Ground state of 14 particles with the Riesz repulsion 1/r² on a spherical cap

14 identical classical particles lie on the part z ≥ −1/2 of the sphere ρ² + z² = 1 (ρ is the distance from the z axis). Each of the 91 pairs adds v = 1/r², with r the straight-line distance. Enclose the lowest energy E₀ over all configurations.

Bounds, including the cost of any other n, are rounded outwards (lower ones down, upper ones up). Gaps come from the printed bounds.

The tangent in r² at r = 1.47 gives v ≥ 0.92554 − 0.21416r² (rounded outwards). All points lie in a ball of squared radius 1, so Σ_pairs r² ≤ 196, and E₀ ≥ 42.2. A regular 14-gon at ρ = 1 has the distances 0.445, 0.868, 1.247, 1.564, 1.802, 1.95, 2. Unrounded, they give v = 5.05, 1.33, 0.643, 0.409, 0.308, 0.263, 0.250, so E₀ ≤ 113.8.

The best of 600 numerical descents (point group C2v), with its particles grouped by place on the meridian, and with distances and energies from the unrounded positions:
particles | ρ | z | azimuths φ (°) | nearest r | Σv within
2 | 0.417 | 0.909 | 119 299 | 0.834 | 1.437
2 | 0.888 | 0.459 | 29 209 | 0.919 | 0.317
4 | 0.96 | 0.279 | 87 150 267 330 | 0.901 | 3.247
6 | 0.866 | −0.5 | 0 57 119 180 237 299 | 0.83 to 0.88 | 11.694
Pairs between rows add 3.432 (1 with 2), 6.771 (1 with 3), 4.255 (1 with 4), 6.249 (2 with 3), 6.287 (2 with 4), 15.090 (3 with 4). The total, verified and rounded up, gives E₀ ≤ 58.779.

Let K(x, x′) = Σ_m K_m(s, s′) cos m(φ − φ′), s being the place on the meridian. If each K_m is a positive semidefinite form in a few functions of s, then Σ_ij K, with i = j included, is a sum of squares. Subtracting it and sharing the one-body terms among the pairs gives E₀ ≥ 91 min [v − 2K(x, x′) + W(x) + W(x′)] with W = −K(x, x)/13. With functions adapted to the trial configuration above, a semidefinite program picks K at sampled positions, and the minimum is then bounded rigorously on small cells that cover all positions. Its dual, the relaxed optimum, is a pair distribution that no configuration need have. The table gives its (uncertified) particle count and mean z in zones cut midway between the rows above. Gaps are relative to 14a|v′(a)| = 35.7, with a = 0.885 the median nearest distance.
functions for m = 0, 1, … | relaxed optimum | lower bound | gap | seconds
3 2 1 | 1.3 at 0.94, 3.68 at 0.59, 1.06 at −0.01, 7.96 at −0.44 | 49.32 | 26% | 4.0
5 3 2 1 | 0.95 at 0.87, 4.67 at 0.57, 0.95 at 0.29, 7.43 at −0.48 | 55.15 | 10% | 5.3
6 4 4 3 2 2 | 1.63 at 0.92, 2.31 at 0.57, 3.91 at 0.26, 6.15 at −0.49 | 58.541 | 0.67% | 8.3
8 6 6 5 4 4 3 2 1 | 2 at 0.91, 1.75 at 0.47, 4.28 at 0.28, 5.97 at −0.5 | 58.747 | 0.090% | 8.1
10 9 8 8 7 6 6 5 4 3 2 2 | 2.01 at 0.91, 2 at 0.46, 4.01 at 0.28, 5.98 at −0.5 | 58.754 | 0.070% | 11

A harmonic costs nothing on a thin ring where its own sum vanishes. On the trial's largest row, the unrounded angles give Σ_ij cos m(φ − φ′) = 0, 0.03, 0, 0.13, 0, 35.46, 0, 0.42, 0, 0.84, 0 for m = 1 to 11. Of the best kernel's gap of 0.025 (with shares from unrounded values), 6% is the trial's Σ_ij K. Passing from sampled positions to whole cells loses 68%, and the rest is pairs above the minimum.

The number n of particles with z > cos(13π/24) ≈ −0.131 is 8 in the trial and 8.02 in the best kernel's relaxed optimum. Once n is fixed, pairs with two, one or no particles there can have separate minima. For n = 8 a new kernel gives 28 × 0.636163 + 48 × 0.648661 + 15 × 0.654196 ≥ 58.761. One more kernel is made for n = 0 to 7 together and one for n = 9 to 14 together (31 s in all), and each n takes the best bound from any kernel, the earlier ones included:
n | E, at least
0 to 5 | 60.046
6 | 59.621
7 | 59.153
8 | 58.761
9 | 59.118
10 | 59.641
11 to 14 | 60.094
Every ground state thus has n = 8, and any other n costs at least 0.33 more. In all, 58.761 ≤ E₀ ≤ 58.779, a gap of 0.050% against the tangent's 46%.